A three-state model of the valence population of P in triplet PCl, bounded by hand

PCl has a bond of 2.03 Å, with z pointing from P to Cl. Take the Coulomb Hamiltonian Ĥ of 12 electrons (20 more are frozen) in 8 orbitals: 7σ² 8σ² 3π⁴ 9σ² 4π² of Hartree–Fock (ROHF) in cc-pVTZ, and the virtual combination closest to the STO-3G space. A is the valence population of P, the number of electrons in its atomic orbitals. Atomic orbitals are the valence STO-3G functions, projected on the active orbitals and Löwdin-orthogonalized.

Keep only the ROHF determinant Φ and the normalized parts 9σ² → 10σ² of ĤΦ and 9σ → 10σ of AΦ. In that order, rounding defines a finite model. With rows separated by semicolons, the energy above Φ's, in 0.01 Eh, is
H = [0, 8, 0; 8, 95, 3; 0, 3, 53],
and A = 4.7205 + 0.01B, with
B = [0, 0, 50; 0, 38, 50; 50, 50, 19].
Enclose ⟨B⟩ in the lowest eigenvector ψ of H, whose eigenvalue is E₀. Bounds are rounded outwards.

The bounds on s² and 2sΔ, and the second proof's energy U, are rounded up before they are used. Widths and the percentage come from the printed numbers.

Without its first row and column, H has Gershgorin discs that start at 95 − 3 = 92 and 53 − 3 = 50. By interlacing, its second eigenvalue is at least β = 50. The discs of B give −81 ≤ B ≤ 119. A trial vector with mean energy U and variance σ² is within an angle of ψ whose sine s obeys s² ≤ σ²/(σ² + (β − U)²). If B has mean b and variance Δ² in it, splitting ψ along and across it gives b − 2sΔ − s²(b + 81) ≤ ⟨B⟩ ≤ b + 2sΔ + s²(119 − b).

Φ itself has U = b = 0, σ² = 8² = 64 and Δ² = 50² = 2500. So s² ≤ 64/(64 + 50²) ≈ 0.0250, 2sΔ ≤ 15.9, and ⟨B⟩ lies in [−18, 19].

First-order perturbation theory gives (1, −8/95, 0/53), and 20 times that rounds to v = (20, −2, 0). Then v·v = 404, Hv = (−16, −30, −6) and Bv = (0, −76, 900), so U = −260/404 ≈ −0.64356, σ² = 1192/404 − U² ≈ 2.5363, b = 152/404 ≈ 0.376 and Δ² = 815776/404 − b² ≈ 2019. So s² ≤ 2.5363/(2.5363 + 50.644²) ≈ 0.000988, 2sΔ ≤ 2.83, and ⟨B⟩ lies in [−2.6, 3.4].

Correcting each entry but the first by its residual over H_ii − U gives (20, −2 + 31.3/95.6, 6/53.6), and 5 times that rounds to v = (100, −8, 1). Then v·v = 10065, Hv = (−64, 43, 29) and Bv = (50, −254, 4619), so U = −6715/10065 ≈ −0.667163, σ² = 6786/10065 − U² ≈ 0.22911, b = 11651/10065 ≈ 1.158 and Δ² = 21402177/10065 − b² ≈ 2125. So s² ≤ 0.22911/(0.22911 + 50.667²) ≈ 8.93×10⁻⁵, 2sΔ ≤ 0.872, and ⟨B⟩ lies in [0.2, 2.1].

Correcting each entry but the first by its residual over H_ii − U gives (100, −8 − 37.7/95.7, 1 − 29.7/53.7), and 5 times that rounds to v = (500, −42, 2). Then v·v = 251768, Hv = (−336, 16, −20) and Bv = (100, −1496, 22938), so U = −168712/251768 ≈ −0.67010899, σ² = 113552/251768 − U² ≈ 0.0019723, b = 158708/251768 ≈ 0.630 and Δ² = 528399860/251768 − b² ≈ 2098. So s² ≤ 0.0019723/(0.0019723 + 50.67²) ≈ 7.69×10⁻⁷, 2sΔ ≤ 0.0804, and ⟨B⟩ lies in [0.54, 0.72].

A second proof needs no gap. If H + λB − L is positive, its mean in ψ gives λ⟨B⟩ ≥ L − E₀ ≥ L − U, with U = −0.6701 from the last v. Each L is just under the lowest eigenvalue of H + λB, found numerically, at the best of 12 round λ of each sign. For λ = 0.001 and L = −0.6695 that matrix is [0.6695, 8, 0.05; 8, 95.7075, 3.05; 0.05, 3.05, 53.6885]. Eliminating from the last row up, exactly but shown rounded, leaves [0.669453, 7.99716; 7.99716, 95.534232], and finally 0.669453 − 7.99716²/95.534232 ≈ 1×10⁻⁵. All pivots are positive, so ⟨B⟩ ≥ (−0.6695 + 0.6701)/0.001 = 0.6.

For λ = −0.001 and L = −0.67088 that matrix is [0.67088, 8, −0.05; 8, 95.63288, 2.95; −0.05, 2.95, 53.65188]. Eliminating from the last row up, exactly but shown rounded, leaves [0.670833, 8.002749; 8.002749, 95.470677], and finally 0.670833 − 8.002749²/95.470677 ≈ 1×10⁻⁵. All pivots are positive, so ⟨B⟩ ≤ (−0.67088 + 0.6701)/(−0.001) = 0.78.

The two intervals are about equally wide. Together they put ⟨B⟩ in [0.6, 0.72], and this model's ⟨A⟩ in [4.7265, 4.7277]. Diagonalization (uncertified) gives E₀ = −0.67014, a second eigenvalue of 52.8 against β = 50, and ⟨B⟩ = 0.691, of whose size the width is 17%. With all ³A₂ states of these orbitals, ⟨A⟩ would be 4.766; the bounds cover neither the truncation nor the rounding.